Rydberg blockade on a king's graph with vacancies (50 atoms), at detuning Δ = 3

50 atoms sit on a square grid of spacing 1 (dots are empty):
  1  2  3  4  5  6  7  .
  8  .  .  9  . 10 11 12
 13  .  .  . 14 15  .  .
 16  . 17 18 19 20 21 22
 23 24 25 26 27 28 29 30
 31 32 33  . 34 35  . 36
 37 38 39 40  . 41  . 42
 43 44 45 46 47 48 49 50
A radius of 1.6 blockades 120 pairs. No such pair may be doubly excited. In units of half the Rabi frequency, H = −Σ σˣᵢ − Δk on the allowed configurations, where k counts excited atoms and Δ = 3. Bound the lowest energy E₀.

Bounds, including those on Hψ/ψ, ⟨k⟩ and the cliques' levels, are rounded outwards (lower ones down, upper ones up). Widths come from the printed bounds.

Keeping the blockade only inside the cliques {1,2,8}, {3,4,9}, {5,6,10}, {7,11,12}, {13,16}, {14,15,19,20}, {17,18,25,26}, {21,22,29,30}, {23,24,31,32}, {27,28,34,35}, {33}, {36}, {37,38,43,44}, {39,40,45,46}, {41,47,48}, {42,49,50} enlarges the space, which can only lower the energy. Each clique is then a superatom whose drive grows as √size, with lowest level −(3 + √(9 + 4×4))/2 = −4, −(3 + √(9 + 4×3))/2 > −3.792, −(3 + √(9 + 4×2))/2 > −3.562 and −(3 + √(9 + 4×1))/2 > −3.303, so E₀ ≥ −7×4 − 6×3.792 − 3.562 − 2×3.303 = −60.92. Keeping it inside the larger parts {1…25} and {26…50}, with 30,804 and 15,989 states, certified diagonalization gives E₀ ≥ −31.592 − 28.352 = −59.944.

Off-diagonal elements are ≤ 0, so E₀ ≥ min Hψ/ψ for any ψ > 0 (Barta). The N(k) configurations with k excitations leave at most F(k) atoms free to be excited. Take ψ = 1.1ᵏ. Then Hψ/ψ (last column) is lowest for an excited set that leaves the most free:
k | N | F | −k/1.1 − 3k − 1.1F ≥
0 | 1 | 50 | −55
1 | 50 | 47 | −55.61
2 | 1105 | 45 | −57.32
3 | 14,288 | 42 | −57.93
4 | 120,584 | 39 | −58.54
5 | 701,512 | 37 | −60.25
6 | 2,896,276 | 34 | −60.86
7 | 8,608,085 | 31 | −61.47
8 | 18,494,597 | 28 | −62.08
9 | 28,616,113 | 25 | −62.69
10 | 31,539,482 | 21 | −62.2
11 | 24,311,212 | 17 | −61.7
12 | 12,751,213 | 14 | −62.31
13 | 4,369,143 | 11 | −62.92
14 | 917,132 | 8 | −63.53
15 | 104,997 | 4 | −63.04
16 | 4934 | 0 | −62.55
So this ψ gives E₀ ≥ −63.53. From above, ψ = 3ᵏ weights the rows by N×9ᵏ, mostly k = 11 (1.1%), k = 12 (5.3%), k = 13 (16.5%), k = 14 (31.2%), k = 15 (32.1%) and k = 16 (13.6%). The unrounded weights give ⟨k⟩ ≥ 14.279, so E₀ ≤ −(3 + 2/3)⟨k⟩ ≤ −52.35.

Now let ψ be any function of k. Barta gives E₀ ≥ −62.82 if every ratio r(k) = ψ(k+1)/ψ(k) has F(k)r(k) ≤ 62.82 − 3k − k/r(k−1). Rounding each down:
  r(0) = 62.82/50 → 1.2564
  r(1) = (62.82 − 3 − 1/1.2564)/47 → 1.2558
  r(2) = (62.82 − 6 − 2/1.2558)/45 → 1.2272
  r(3) = (62.82 − 9 − 3/1.2272)/42 → 1.2232
  then 1.2192, 1.1815, 1.1688, 1.1558, 1.1392, 1.1167, 1.1364, 1.1847, 1.1922, 1.1741, 1.1119, 1.0823
and finally 62.82 − 48 − 16/1.0823 ≈ 0.037 ≥ 0. This is a tridiagonal eigenproblem with squared off-diagonals (k+1)F(k) = 50, 94, 135, 168, 195, 222, 238, 248, 252, 250, 231, 204, 182, 154, 120, 64. Rayleigh's upper bound replaces F(k) by its mean (k+1)N(k+1)/N(k), giving 50, 88.4, 116, 135, 145, 149, 146, 138, 125, 110, 93.3, 75.5, 57.9, 41.1, 25.8, 12.0.

Barta's and Rayleigh's bounds, each optimized separately, with parameters counted after symmetry and widths relative to the 4.44 that driving provably gains below −48:
  ψ(k), from the two tridiagonal eigenvalues (16 parameters): [−62.82, −52.44], 234%
The larger parts do better from below, and narrow that to [−59.944, −52.44], 169%.

Elsewhere ψ(k) gives [−10.91, −9.83] at Δ = −4, [−29.76, −22.65] at Δ = 0, [−50.11, −39.36] at Δ = 2 and [−323.17, −320.60] at Δ = 20. For large Δ the ends approach −16Δ − 64/Δ and −16Δ − 12.0/Δ.